A stack of five layers of electrons

Fermions with the Coulomb interaction fill parallel planes, each with density 1/(πr_s²) and a neutralizing background in that plane, with no tunnelling. In Hartree units, we bound the ground-state energy per particle, ε, for d = 5, 10 and 20.

Layer | Height z | Charge | r_s | Flavours | Principal masses
1 | 0 | −1 | 15 | 2 | 0.5, 2.5
2 | d | −1 | 15 | 2 | 1, 4
3 | 3d | −1 | 8 | 2 | 1
4 | 5d | −1 | 20 | 2 | 1
5 | 6d | −1 | 10 | 6 | 0.5

Bounds on ε are rounded outwards (lower ones down, upper ones up). Gaps and the trial's gain come from the printed numbers.

A layer with ν flavours has kinetic energy at least t = 1/(ν m r_s²), and its Fermi sea has the exchange energy −8/(3π√ν r_s), with m the masses' geometric mean and exchange reduced by the ellipse. From above, each layer is independently a sea, a polarized sea or a crystal (a polarized determinant of Gaussians on a triangular lattice). Let x be its share of the particles.

Layer | Share x | t | Exchange | Best state | Kinetic | Potential
1 | 64/533 | 0.0019876 | −0.0385 | crystal | 0.0092325 | −0.0649495
2 | 64/533 | 0.0011111 | −0.0388 | crystal | 0.0065741 | −0.0675314
3 | 225/533 | 0.0078125 | −0.0750 | crystal | 0.0224267 | −0.1179121
4 | 36/533 | 0.0012500 | −0.0300 | crystal | 0.0059167 | −0.0506485
5 | 144/533 | 0.0033333 | −0.0347 | crystal | 0.0251901 | −0.0916714
So Σxt = 0.00466 and ε ≤ −0.0753.

From below (Onsager, Lieb–Narnhofer), smear each charge of layer i, and its background, over a ball of radius Rᵢ, and let zᵢⱼ be the layers' distances. By Newton's theorem that can only lower repulsion. The smeared energy is positive, once the self-energies 3x/(5R) are added. A sheet's potential is −2πn|z|, so unsmearing the backgrounds costs xᵢ⟨|zᵢⱼ + h − h′| − zᵢⱼ⟩/r_s,j² for each ordered pair of layers, h and h′ being heights in their balls. Within a layer that's 18xR/(35r_s²). For hollow shells 3/5 and 18/35 become 1/2 and 2/3.

d = 5 | 1 | 2 | 3 | 4 | 5
R | 11.6 | 10.2 | 8.2 | 9.6 | 9.9
R/r_s | 0.77 | 0.68 | 1.0 | 0.48 | 0.99
self-energy | 0.00621 | 0.00706 | 0.03089 | 0.00422 | 0.01637
own background | 0.00318 | 0.00280 | 0.02782 | 0.00083 | 0.01376
The overlap 1–2 (11.6 + 10.2 > 5) costs 0.00207, 4–5 (9.6 + 9.9 > 5) costs 0.00200, 2–3 (10.2 + 8.2 > 10) costs 0.00060, 3–4 (8.2 + 9.6 > 10) costs 0.00027, 1–3 (11.6 + 8.2 > 15) costs 0.00003 and 3–5 (8.2 + 9.9 > 15) costs 0.00001. So ε ≥ 0.00466 − 0.06475 − 0.04839 − 0.00498, which certifies −0.1135.

d = 10 | 1 | 2 | 3 | 4 | 5
R | 13.2 | 13.2 | 8.6 | 13 | 10.3
R/r_s | 0.88 | 0.88 | 1.1 | 0.65 | 1.0
self-energy | 0.00546 | 0.00546 | 0.02945 | 0.00312 | 0.01574
own background | 0.00362 | 0.00362 | 0.02917 | 0.00113 | 0.01431
The overlap 1–2 (13.2 + 13.2 > 10) costs 0.00097 and 4–5 (13 + 10.3 > 10) costs 0.00076. The remaining overlaps 2–3 and 3–4 together cost less than 0.00001. So ε ≥ 0.00466 − 0.05923 − 0.05185 − 0.00174, which certifies −0.1082.

d = 20 | 1 | 2 | 3 | 4 | 5
R | 15.5 | 15.5 | 8.6 | 18.7 | 10.7
R/r_s | 1.0 | 1.0 | 1.1 | 0.94 | 1.1
self-energy | 0.00465 | 0.00465 | 0.02945 | 0.00217 | 0.01515
own background | 0.00425 | 0.00425 | 0.02917 | 0.00162 | 0.01487
The overlap 1–2 (15.5 + 15.5 > 20) costs 0.00009 and 4–5 (18.7 + 10.7 > 20) costs 0.00007. So ε ≥ 0.00466 − 0.05607 − 0.05416 − 0.00016, which certifies −0.1058.

ε ≥ | d = 5 | d = 10 | d = 20
equal shells | −0.1194 (R = 7.4) | −0.1147 (R = 8.1) | −0.1139 (R = 8.4)
unequal shells | −0.1184 | −0.1128 | −0.1101
unequal balls | −0.1135 | −0.1082 | −0.1058
best gap/0.0800, the trial's gain over Σxt | 48% | 41% | 38%